A sum of squares for three coupled anharmonic coordinates

(a) A particle in three dimensions has H = −∇² + V with V = 9x²z² + y⁴ + 4y²z² + x²/2 − xy/4 + 4z² (ħ²/2m = 1). E₀ is its lowest energy. Enclose E₀ between a sum of squares and a Gaussian.
(b) As in (a), with V = 9x²z² + y⁴ + 4y²z² + 2x² − xy/4 + 4z².
(c) As in (a), with V = 9x²z² + y⁴ + 4y²z² + 9x² − xy/4 + 4z².

Bounds are rounded outwards (lower ones down, upper ones up). Gaps and percentages come from the rounded numbers as printed.

(a) For any real vector field W, H = ΣAᵢ†Aᵢ + U with Aᵢ = ∂ᵢ + Wᵢ and U = V + div W − |W|². So E₀ ≥ min U.

W = (2x/3, 2y/3, 2z/3) has div W = 2 and |W|² = 4x²/9 + 4y²/9 + 4z²/9, so
  U = 9x²z² + y⁴ + 4y²z² + x²/18 − xy/4 − 4y²/9 + 32z²/9 + 2
    = (y² − 7/18)² + 9x²z² + 4y²z² + (1/18)(x − 9y/4)² + 5y²/96 + 32z²/9 + 599/324
and E₀ ≥ 599/324 > 1.84.

W = (x/2, y, 2z) has div W = 7/2 and |W|² = x²/4 + y² + 4z², so
  U = 9x²z² + y⁴ + 4y²z² + x²/4 − xy/4 − y² + 7/2
    = (y² − 5/8)² + 9x²z² + 4y²z² + (1/4)(x − y/2)² + 3y²/16 + 199/64
and E₀ ≥ 199/64 > 3.10.

W = (2x/3 − y/10, y − x/10, 2z) has div W = 11/3 and |W|² = 409x²/900 − xy/3 + 101y²/100 + 4z², so
  U = 9x²z² + y⁴ + 4y²z² + 41x²/900 + xy/12 − 101y²/100 + 11/3
    = (y² − 63/100)² + 9x²z² + 4y²z² + (41/900)(x + 75y/82)² + 139y²/656 + 98093/30000
and E₀ ≥ 98093/30000 > 3.26.

Upper bound. Let ψ² be Gaussian with covariance C = [[α, κ, 0], [κ, β, 0], [0, 0, δ]] and mean 0, so that its kinetic energy is tr C⁻¹/4. Here ⟨V⟩ = 9αδ + 3β² + 4βδ + α/2 − κ/4 + 4δ. With α = 1/3, β = 1/3, δ = 1/6 and κ = 0, E₀ ≤ (3/4 + 3/4 + 3/2) + (1/2 + 1/3 + 2/9 + 1/6 + 2/3) = 44/9 < 4.89.

So 3.26 ≤ E₀ ≤ 4.89, a gap of 34% of the zero-point energy (4.80). Numerically (uncertified) E₀ ≈ 4.801. On the same scale the lower bounds 1.84, 3.10 and 3.26 miss it by 62%, 35% and 32%, and the upper by 1.9%.

(b) W = (4x/3, 4y/3, 4z/3) has div W = 4 and |W|² = 16x²/9 + 16y²/9 + 16z²/9, so
  U = 9x²z² + y⁴ + 4y²z² + 2x²/9 − xy/4 − 16y²/9 + 20z²/9 + 4
    = (y² − 35/36)² + 9x²z² + 4y²z² + (2/9)(x − 9y/16)² + 37y²/384 + 20z²/9 + 3959/1296
and E₀ ≥ 3959/1296 > 3.05.

W = (4x/3, y, 2z) has div W = 13/3 and |W|² = 16x²/9 + y² + 4z², so
  U = 9x²z² + y⁴ + 4y²z² + 2x²/9 − xy/4 − y² + 13/3
    = (y² − 5/8)² + 9x²z² + 4y²z² + (2/9)(x − 9y/16)² + 23y²/128 + 757/192
and E₀ ≥ 757/192 > 3.94.

W = (4x/3 − y/15, y − x/15, 2z) has div W = 13/3 and |W|² = 401x²/225 − 14xy/45 + 226y²/225 + 4z², so
  U = 9x²z² + y⁴ + 4y²z² + 49x²/225 + 11xy/180 − 226y²/225 + 13/3
    = (y² − 91/180)² + 9x²z² + 4y²z² + (49/225)(x + 55y/392)² + 1679y²/705600 + 132119/32400
and E₀ ≥ 132119/32400 > 4.07.

Upper bound. Here ⟨V⟩ = 9αδ + 3β² + 4βδ + 2α − κ/4 + 4δ. With α = 1/4, β = 1/3, δ = 1/6 and κ = 1/150, E₀ ≤ (1875/1874 + 5625/7496 + 3/2) + (3/8 + 1/3 + 2/9 + 1/2 − 1/600 + 2/3) < 5.35.

So 4.07 ≤ E₀ ≤ 5.35, a gap of 24% of the zero-point energy (5.27). Numerically (uncertified) E₀ ≈ 5.273. On the same scale the lower bounds 3.05, 3.94 and 4.07 miss it by 42%, 25% and 23%, and the upper by 1.5%.

(c) W = (3x/2, 3y/2, 3z/2) has div W = 9/2 and |W|² = 9x²/4 + 9y²/4 + 9z²/4, so
  U = 9x²z² + y⁴ + 4y²z² + 27x²/4 − xy/4 − 9y²/4 + 7z²/4 + 9/2
    = (y² − 5/4)² + 9x²z² + 4y²z² + (27/4)(x − y/54)² + 107y²/432 + 7z²/4 + 47/16
and E₀ ≥ 47/16 > 2.93.

W = (23x/8, y, 2z) has div W = 47/8 and |W|² = 529x²/64 + y² + 4z², so
  U = 9x²z² + y⁴ + 4y²z² + 47x²/64 − xy/4 − y² + 47/8
    = (y² − 7/12)² + 9x²z² + 4y²z² + (47/64)(x − 8y/47)² + 41y²/282 + 797/144
and E₀ ≥ 797/144 > 5.53.

Upper bound. Here ⟨V⟩ = 9αδ + 3β² + 4βδ + 9α − κ/4 + 4δ. With α = 3/20, β = 3/10, δ = 1/5 and κ = 0, E₀ ≤ (5/3 + 5/6 + 5/4) + (27/100 + 27/100 + 6/25 + 27/20 + 4/5) = 167/25 = 6.68.

So 5.53 ≤ E₀ ≤ 6.68, a gap of 17% of the zero-point energy. Numerically (uncertified) E₀ ≈ 6.643. On the same scale the lower bounds 2.93 and 5.53 miss it by 56% and 17%, and the upper by 0.56%.